Hydrogen in a hard sphere with a trigonal field and a magnetic field

In atomic units and without spin, H = ½(p + A)² − 1/r + 9(x³ − 3xy²), with A = 4(−y, x, 0), in the continuum ball r < 1, with ψ = 0 at its wall. Enclose E, the lowest level with L_z ≡ 0 mod 3 and even parity in z. Levels are counted within that sector.

Bounds are rounded outwards (lower ones and floors down, upper ones up). Gaps come from the printed numbers.

Split off U = 9(x³ − 3xy²) + 8(x² + y²), which is at least −9 in the ball. The rest, including 4L_z, separates, and local energies bound its first levels:
level | orbital (m) | at least | with U = −9
1 | 1s | 2.37 | −6.63
2 | 4f (−3) | 10.89 | 1.89
3 | 3d (0) | 14.96 | 5.96
4 | 2s | 16.57 | 7.57
5 | 7i (−6) | 29.91 | 20.91

Try f = (1 − r)Y(0, 0), where Y(ℓ, m) are normalized spherical harmonics with Condon–Shortley signs.
  (x³ − 3xy²)Y(0, 0) = r³[−(2√35/35)Y(3, 3) + (2√35/35)Y(3, −3)], and ⟨r³⟩ = 5/28.
  (x² + y²)Y(0, 0) = r²[(2/3)Y(0, 0) − (2√5/15)Y(2, 0)], and ⟨r²⟩ = 2/7.
With ⟨½p²⟩ = 5 and ⟨1/r⟩ = 5/2, E ≤ 5 − 2.5 + 32/21 ≤ 4.03, and the variance is 9.661. Temple's bound E ≥ ⟨H⟩ − variance/(ρ − ⟨H⟩) needs a floor ρ under level 2 but above ⟨H⟩, and 1.89 is too low.

To raise it, replace U by sU − 9(1 − s), so that every level rises with s. A floor ρ for one level then stays valid at larger s. There, each negative root of (H − ρ)v = μ(H − ρ)²v in a basis gives a floor ρ + 1/μ for one of the levels below (Lehmann). With 190 polynomials, and each s chosen beforehand from their Ritz values:
s | floor used | new floors, from level 1 | seconds, given the matrices
1 | 20.91 for level 5 | 3.58, 13.89, 16.31, 18.75 | 0.01
With ρ = 13.89 as the floor for level 2, the single function f gives about 4.024 − 9.661/9.866, so E ≥ 3.04. Two orthogonal functions, each normalized, do better:
function | row of H | row of H² | coefficient
(1 − r)Y(0, 0) | 4.024, 2.331 | 25.852, 71.677 | 15
(1 − r)(r − 1/2)Y(0, 0) | 2.331, 19.278 | 71.677, 531.807 | −2
That mixture has ⟨H⟩ ≈ 842.652/229 ≈ 3.680, ⟨H²⟩ ≈ 3643.308/229 ≈ 15.910 and variance 2.37, so 3.44 ≤ E ≤ 3.68.

Lehmann's lower bound is Temple's for the best mixture. Here it and Ritz's upper bound use polynomials in r, x, y and z that vanish at the wall, and Δ ≈ 10.3 is the distance to level 2.
degree | functions | Lehmann from 13.89 | Ritz | gap/Δ | seconds, given the matrices
1 | 1 | 3.04 | 4.03 | 0.096 | 0.003
2 | 2 | 3.44 | 3.68 | 0.023 | 0.003
3 | 4 | 3.51 | 3.64 | 0.013 | 0.003
4 | 8 | 3.580 | 3.599 | 0.0018 | 0.003
5 | 13 | 3.5884 | 3.5898 | 1.4e-4 | 0.002
7 | 30 | 3.589364 | 3.589465 | 9.8e-6 | 0.003
9 | 57 | 3.5893939 | 3.5893960 | 2.0e-7 | 0.006
The first floor, 1.89, is below E itself.

The best function has ⟨x³ − 3xy²⟩ ≈ −0.00845 (f has 0) and ⟨x² + y²⟩ ≈ 0.148 (f has 0.190), and its largest weights are 0.9946 on Y(0, 0), 0.0027 on Y(3, −3), 0.0024 on Y(2, 0), 2.6e-4 on Y(3, 3) and 6.5e-6 on Y(6, −6) (uncertified).

Scaling the applied fields:
factor | steps in s | level 2's floor before | after | lower | upper
0.1 | 0 | 14.06 | 14.06 | 2.3870 | 2.3871
0.3 | 2 | 12.26 | 15.09 | 2.4910 | 2.4911
0.7 | 1 | 8.19 | 15.39 | 2.9919 | 2.9920
1 | 1 | 1.89 | 13.89 | 3.5893 | 3.5894
1.3 | 4 | −4.41 | 12.49 | 4.3341 | 4.3342